He₆¹¹⁺ as a stretched octahedron: a lower bound from the local energy, built term by term

An electron moves around these fixed nuclei, with positions (x, y, z) in bohr:
  1: charge 2 at (0.71, 0, 0)
  2: charge 2 at (0, 0.71, 0)
  3: charge 2 at (−0.71, 0, 0)
  4: charge 2 at (0, −0.71, 0)
  5: charge 2 at (0, 0, 1.1)
  6: charge 2 at (0, 0, −1.1)
E is the ground-state energy. In atomic units, without the constant repulsion between the nuclei, H = −∇²/2 + V, where V is the sum over the nuclei of −(charge)/(distance from the nucleus). Write Δ for ∇².
A variational calculation with many Gaussians gives E ≈ −11.988 (computed). The task is to prove a lower bound without a basis set.

Terms that are alike share a coefficient, and are written as sums:
  Σ is over all the nuclei
  Σ_A is over nuclei 1, 2, 3 and 4
  Σ_B is over nuclei 5 and 6
  Σ_K is over the pairs (1, 2), (1, 4), (2, 3) and (3, 4), 1.0 apart
  Σ_L is over the pairs (1, 5), (1, 6), (2, 5), (2, 6), (3, 5), (3, 6), (4, 5) and (4, 6), 1.3 apart
  Σ_M is over the pairs (1, 3) and (2, 4), 1.4 apart
  Σ_T is over the triples (1, 2, 3), (1, 4, 3), (2, 1, 4) and (2, 3, 4)
  Σ_U is over the triples (1, 2, 5), (1, 2, 6), (1, 4, 5), (1, 4, 6), (2, 3, 5), (2, 3, 6), (3, 4, 5) and (3, 4, 6)
Inside a sum, a, b and d are the electron's distances from the first, second and third nucleus. So |∇a| = 1 and Δa = 2/a, and c = ∇a·∇b is the cosine of the angle between the directions to the two nuclei. Also r² = x² + y² + z².

The local energy of φ = exp(−S) is
  W = Hφ/φ = V + ΔS/2 − |∇S|²/2.
For any state ψ, integration by parts gives ⟨ψ|H − W|ψ⟩ = ∫|∇ψ − ψ∇φ/φ|²/2 ≥ 0, so E ≥ inf W (Barta's inequality). Here S must be finite inside the region. It may have cusps, but no kink across a surface, which would add a delta function to W. W is concave in the coefficients of S, so optimizing them is a convex problem with one constraint for each configuration, and only a few constraints are active. Adding a multiple of f to S changes W at the rate Δf/2 − ∇S·∇f. It can raise the best bound by at most its coefficient times the sum of these rates, weighted by the active constraints' Lagrange multipliers. Limits are for ε → 0⁺. Where W diverges, the constraint is that its leading coefficient is not negative, and the rates are those of that coefficient. The rates use the printed coefficients. Multipliers and optimized values are only computed. The multipliers add up to 1, apart from those where W diverges, and negligible ones are left out. “Proved” means that W ≥ the bound was verified for all configurations by interval arithmetic on boxes, with 1/r as a coordinate far away, and with each pole bounded through its coefficient. Proved bounds are rounded down, and the gaps and their percentages come from the bounds and E as printed.

Start with S = α Σ_A(a) + β Σ_B(a), a product of orbitals on all the nuclei. W's poles at the nuclei must not be negative, so α ≥ 2 and β ≥ 2. But far away all the ∇a are parallel, so |∇S|² tends to at least 144, and the best bound is only −72. S needs each cusp only near its own nucleus.

Each new term comes from a scan of simple ones, with additive constants sized from the variational calculation. Every candidate in turn is added, with all the coefficients roughly optimized, and one is picked by how close its bound comes to the computed E, with a penalty for a long formula. The other candidates shown are sampled afterwards, favouring those that gain, but leaving out any that beat it or nearly tie. Pairs of the candidates shown are tried too, though some may be skipped. A pair is kept only if it looks clearly better than those tried that include the term picked and have no tiny coefficient. The search also tries dropping a term that it added earlier, or changing any additive constant in it. These tries are reported only when they are adopted.

Round 1. About 140 candidates are tried for a term γf, including these:
  f = ln(Σ(1/(1 + a))), for which, with m for the sum, ∇m = Σ((−1/(1 + a)²)∇a), Δm = Σ(2/(1 + a)³ − 2/(a(1 + a)²)) and Δf = Δm/m − |∇m|²/m².
  f = Σ_M(1/(1 + ab)), Δf = Σ_M(−2a/(b(1 + ab)²) − 2b/(a(1 + ab)²) − 2c/(1 + ab)² + 2a²/(1 + ab)³ + 2b²/(1 + ab)³ + 4abc/(1 + ab)³).
  f = ln(Σ(exp(−2a))), for which, with m for the sum, ∇m = Σ((−2 exp(−2a))∇a), Δm = Σ((4 − 4/a) exp(−2a)) and Δf = Δm/m − |∇m|²/m².
  f = Σ_K(1/(a + b)), Δf = Σ_K(−2/(a(a + b)²) − 2/(b(a + b)²) + 4(1 + c)/(a + b)³).
  f = ln(Σ(1/(0.3 + a))), for which, with m for the sum, ∇m = Σ((−1/(0.3 + a)²)∇a), Δm = Σ(2/(0.3 + a)³ − 2/(a(0.3 + a)²)) and Δf = Δm/m − |∇m|²/m².
With all the coefficients optimized again:
  f | best γ | bound
  ln(Σ(1/(1 + a))) | −9.6 | −13.0
  Σ_M(1/(1 + ab)) | −3.7 | −14.7
  ln(Σ(exp(−2a))) | −1.4 | −12.4
  Σ_K(1/(a + b)) | −3.2 | −25.1
  ln(Σ(1/(0.3 + a))) | −2.8 | −13.5
Keep ln(Σ(exp(−2a))), so that S = α Σ_A(a) + β Σ_B(a) + γ ln(Σ(exp(−2a))).
With γ = −1.34, β = −0.05 and α = 0.32, E ≥ −12.44 is proved, which leaves a gap of 0.45 to the computed E.
At the optimum, the active constraints are:
  (1) (0, 0, 0.3), 0.77 from nuclei 1, 2, 3 and 4: multiplier 0.62
  (2) (0.93, 0, 0), 0.22 from nucleus 1: multiplier 0.38
  (3) (ε, 0, 1.1), on nucleus 5: εW → β − 1.53γ − 2 (to three digits), multiplier 0.0063

Round 2. About 120 candidates are tried for a term δf, including these:
  f = Σ_T(abd/(a + b + d)³).
  f = ln(Σ(1/(1 + a)⁴)), for which, with m for the sum, ∇m = Σ((−4/(1 + a)⁵)∇a), Δm = Σ(20/(1 + a)⁶ − 8/(a(1 + a)⁵)) and Δf = Δm/m − |∇m|²/m².
  f = Σ_L(ln(1 + (a − b)²)), Δf = Σ_L(4(a − b)/(a(1 + (a − b)²)) − 4(a − b)/(b(1 + (a − b)²)) + 4(1 − c)/(1 + (a − b)²) + 8(a − b)²(c − 1)/(1 + (a − b)²)²).
  f = Σ_U(abd/(a + b + d)³).
  f = Σ_T(abd/(a + b + d)²).
With all the coefficients optimized again:
  f | rates at (1), (2), (3) | weighted sum | best δ | bound
  Σ_T(abd/(a + b + d)³) | −0.28, −0.021, 0 | −0.18 | −0.94 | −12.27
  ln(Σ(1/(1 + a)⁴)) | 0.57, 0.15, −3.5 | 0.39 | 0.18 | −12.36
  Σ_L(ln(1 + (a − b)²)) | 8.7, −1.1, −3.9 | 5.0 | 0.066 | −12.19
  Σ_U(abd/(a + b + d)³) | −0.36, −0.054, 0.38 | −0.24 | −0.84 | −12.25
  Σ_T(abd/(a + b + d)²) | −0.24, −0.087, 0 | −0.18 | −0.68 | −12.30
Keep Σ_L(ln(1 + (a − b)²)), so that S = α Σ_A(a) + β Σ_B(a) + γ ln(Σ(exp(−2a))) + δ Σ_L(ln(1 + (a − b)²)).
With δ = 0.07, γ = −1.48, β = 0.02 and α = 0.217, E ≥ −12.193 is proved, which leaves a gap of 0.21.
At the optimum, the active constraints are:
  (1) (0.43, 0.43, 0.24), 0.57 from nuclei 1 and 2: multiplier 0.81
  (2) (0, 0, 0), 0.71 from nuclei 1, 2, 3 and 4: multiplier 0.09
  (3) (0.91, 0, 0), 0.20 from nucleus 1: multiplier 0.07
  (4) (0, 0, 1.19), 0.090 from nucleus 5: multiplier 0.03

Round 3. About 120 candidates are tried for a term ηf, including these:
  f = Σ_L(ln(a + b)), Δf = Σ_L(2/(a(a + b)) + 2/(b(a + b)) − 2(1 + c)/(a + b)²).
  f = Σ_M((a − b)²/(a + b)²), Δf = Σ_M(4(a − b)/(a(a + b)²) − 4(a − b)/(b(a + b)²) + 4(1 − c)/(a + b)² − 4(a − b)²/(a(a + b)³) − 4(a − b)²/(b(a + b)³) + 12(1 + c)(a − b)²/(a + b)⁴).
  f = Σ_L(b/(2 + a)), Δf = Σ_L(2/(b(2 + a)) − 2b/(a(2 + a)²) − 2c/(2 + a)² + 2b/(2 + a)³).
  f = Σ_K(ln(a + b)), Δf = Σ_K(2/(a(a + b)) + 2/(b(a + b)) − 2(1 + c)/(a + b)²).
  f = Σ_L(1/(a + b)), Δf = Σ_L(−2/(a(a + b)²) − 2/(b(a + b)²) + 4(1 + c)/(a + b)³).
  f = Σ_A(1/(0.1 + a²)), Δf = Σ_A(8a²/(0.1 + a²)³ − 6/(0.1 + a²)²).
  f = Σ_L(1/(1 + ab)), Δf = Σ_L(−2a/(b(1 + ab)²) − 2b/(a(1 + ab)²) − 2c/(1 + ab)² + 2a²/(1 + ab)³ + 2b²/(1 + ab)³ + 4abc/(1 + ab)³).
With all the coefficients optimized again:
  f | rates at (1), (2), (3), (4) | weighted sum | best η | bound
  Σ_L(ln(a + b)) | −1.2, 7.8, −11, 3.6 | −0.93 | −0.093 | −12.126
  Σ_M((a − b)²/(a + b)²) | 0.22, 4.0, −0.39, 0.27 | 0.52 | 0.043 | −12.179
  Σ_L(b/(2 + a)) | −0.28, 1.4, −3.4, 6.7 | −0.14 | −0.24 | −12.169
  Σ_K(ln(a + b)) | −0.34, 6.0, −6.3, −7.9 | −0.41 | −0.046 | −12.170
  Σ_L(1/(a + b)) | 1.2, −3.0, 5.4, −2.7 | 1.0 | 0.11 | −12.123
  Σ_A(1/(0.1 + a²)) | 14, 3.7, −16, 9.3 | 11 | 0.0068 | −12.148
  Σ_L(1/(1 + ab)) | 1.12, −3.11, 4.04, −25.9 | 0.13 | no gain (meaning under about 1% of what is left to gain)
Keep Σ_L(1/(a + b)), so that S = α Σ_A(a) + β Σ_B(a) + γ ln(Σ(exp(−2a))) + δ Σ_L(ln(1 + (a − b)²)) + η Σ_L(1/(a + b)).
With η = 0.1, δ = 0.08, γ = −1.54, β = 0.202 and α = 0.204, E ≥ −12.128 is proved, which leaves a gap of 0.14.
At the optimum, the active constraints are:
  (1) (0.3, 0.3, 0), 0.51 from nuclei 1 and 2: multiplier 0.44
  (2) (0, 1, 0), 0.29 from nucleus 2: multiplier 0.32
  (3) (0, 0, 0.6), 0.50 from nucleus 5: multiplier 0.24

Round 4. About 100 candidates are tried for a term ζf, including these:
  f = Σ_T(abd/(a + b + d)³).
  f = z²/(0.1 + r²)², Δf = 2/(0.1 + r²)² − 28z²/(0.1 + r²)³ + 24r²z²/(0.1 + r²)⁴.
  f = Σ_K(ab/(0.2 + a + b)), Δf = Σ_K(2a/(b(0.2 + a + b)) + 2b/(a(0.2 + a + b)) + 2c/(0.2 + a + b) − 2a(2 + c)/(0.2 + a + b)² − 2b(2 + c)/(0.2 + a + b)² + 4ab(1 + c)/(0.2 + a + b)³).
  f = Σ_B(1/(0.3 + a²)), Δf = Σ_B(8a²/(0.3 + a²)³ − 6/(0.3 + a²)²).
  f = Σ_K((a − b)²), Δf = Σ_K(12 − 4a/b − 4b/a − 4c).
  f = Σ_T(ln(a + b + d)).
  f = Σ_M((a − b)⁴), Δf = Σ_M(8(a − b)³/a − 8(a − b)³/b + 24(1 − c)(a − b)²).
With all the coefficients optimized again:
  f | rates at (1), (2), (3) | weighted sum | best ζ | bound
  Σ_T(abd/(a + b + d)³) | −0.11, −0.14, −0.13 | −0.12 | −0.18 | −12.106
  z²/(0.1 + r²)² | 13, 0.83, −8.5 | 3.9 | 0.0012 | −12.120
  Σ_K(ab/(0.2 + a + b)) | 1.6, −3.3, 0.048 | −0.34 | −0.051 | −12.111
  Σ_B(1/(0.3 + a²)) | 0.73, 2.4, −7.4 | −0.69 | −0.0066 | −12.119
  Σ_K((a − b)²) | 3.26, −7.63, 4.67 | 0.11 | no gain
  Σ_T(ln(a + b + d)) | 5.46, −8.04, 0.192 | −0.12 | −0.021 | −12.122
  Σ_M((a − b)⁴) | 9.0, −33, 0 | −6.6 | −0.0017 | −12.113
Keep Σ_T(abd/(a + b + d)³), so that S = α Σ_A(a) + β Σ_B(a) + γ ln(Σ(exp(−2a))) + δ Σ_L(ln(1 + (a − b)²)) + η Σ_L(1/(a + b)) + ζ Σ_T(abd/(a + b + d)³).
With ζ = −0.2, η = 0.1, δ = 0.07, γ = −1.551, β = 0.183 and α = 0.211, E ≥ −12.111 is proved, which leaves a gap of 0.12.
At the optimum, the active constraints are:
  (1) (0, 0.8, 0.4), 0.41 from nucleus 2: multiplier 0.39
  (2) (0.23, 0.23, 0), 0.53 from nuclei 1 and 2: multiplier 0.3
  (3) (0, 0, 0.56), 0.54 from nucleus 5: multiplier 0.15
  (4) (0.43, 0.43, 0.22), 0.56 from nuclei 1 and 2: multiplier 0.11
  (5) (1, 0, 0), 0.29 from nucleus 1: multiplier 0.05
  (6) (0.71 + ε, 0, 0), on nucleus 1: εW → α − 1.36γ − 1.93δ − 1.17η + 0.325ζ − 2 (to three digits), multiplier 0.41

Round 5. About 100 candidates are tried for a term κf, including these:
  f = Σ_K(ln(0.1 + ab)), Δf = Σ_K(2a/(b(0.1 + ab)) + 2b/(a(0.1 + ab)) + 2c/(0.1 + ab) − a²/(0.1 + ab)² − b²/(0.1 + ab)² − 2abc/(0.1 + ab)²).
  f = z²/√(0.1 + r²), Δf = −7z²/((0.1 + r²)√(0.1 + r²)) + 3r²z²/((0.1 + r²)²√(0.1 + r²)) + 2/√(0.1 + r²).
  f = ln(Σ(1/(0.2 + a²))), for which, with m for the sum, ∇m = Σ((−2a/(0.2 + a²)²)∇a), Δm = Σ(8a²/(0.2 + a²)³ − 6/(0.2 + a²)²) and Δf = Δm/m − |∇m|²/m².
  f = Σ_K(1/(a² + b²)), Δf = Σ_K(−12/(a² + b²)² + 8a²/(a² + b²)³ + 8b²/(a² + b²)³ + 16abc/(a² + b²)³).
  f = Σ_M(1/(0.3 + ab)), Δf = Σ_M(−2a/(b(0.3 + ab)²) − 2b/(a(0.3 + ab)²) − 2c/(0.3 + ab)² + 2a²/(0.3 + ab)³ + 2b²/(0.3 + ab)³ + 4abc/(0.3 + ab)³).
With all the coefficients optimized again:
  f | rates at (1), (2), (3), (4), (5), (6) | weighted sum | best κ | bound
  Σ_K(ln(0.1 + ab)) | −12, 7.8, −0.84, −1.7, −18, 20 | 4.6 | 0.010 | −12.091
  z²/√(0.1 + r²) | −0.66, 2.2, −2.5, 0.65, 0.95, 0 | 0.15 | no gain
  ln(Σ(1/(0.2 + a²))) | 1.6, −0.65, −0.22, 0.66, 0.82, 0 | 0.51 | 0.051 | −12.087
  Σ_K(1/(a² + b²)) | 7.7, −17, 3.3, −3.7, 9.0, 0 | −1.6 | no gain
  Σ_M(1/(0.3 + ab)) | 6.1, −3.0, 1.1, 1.9, 10, −16 | −4.2 | −0.0084 | −12.093
Keep ln(Σ(1/(0.2 + a²))), so that S = α Σ_A(a) + β Σ_B(a) + γ ln(Σ(exp(−2a))) + δ Σ_L(ln(1 + (a − b)²)) + η Σ_L(1/(a + b)) + ζ Σ_T(abd/(a + b + d)³) + κ ln(Σ(1/(0.2 + a²))).
With κ = 0.05, ζ = −0.43, η = 0.11, δ = 0.077, γ = −1.636, β = 0.2 and α = 0.196, E ≥ −12.091 is proved, which leaves a gap of 0.10.

In all, S = 0.196 Σ_A(a) + 0.2 Σ_B(a) − 1.636 ln(Σ(exp(−2a))) + 0.077 Σ_L(ln(1 + (a − b)²)) + 0.11 Σ_L(1/(a + b)) − 0.43 Σ_T(abd/(a + b + d)³) + 0.05 ln(Σ(1/(0.2 + a²)))
gives E ≥ −12.091. The gap is 0.86% of the binding energy, −E.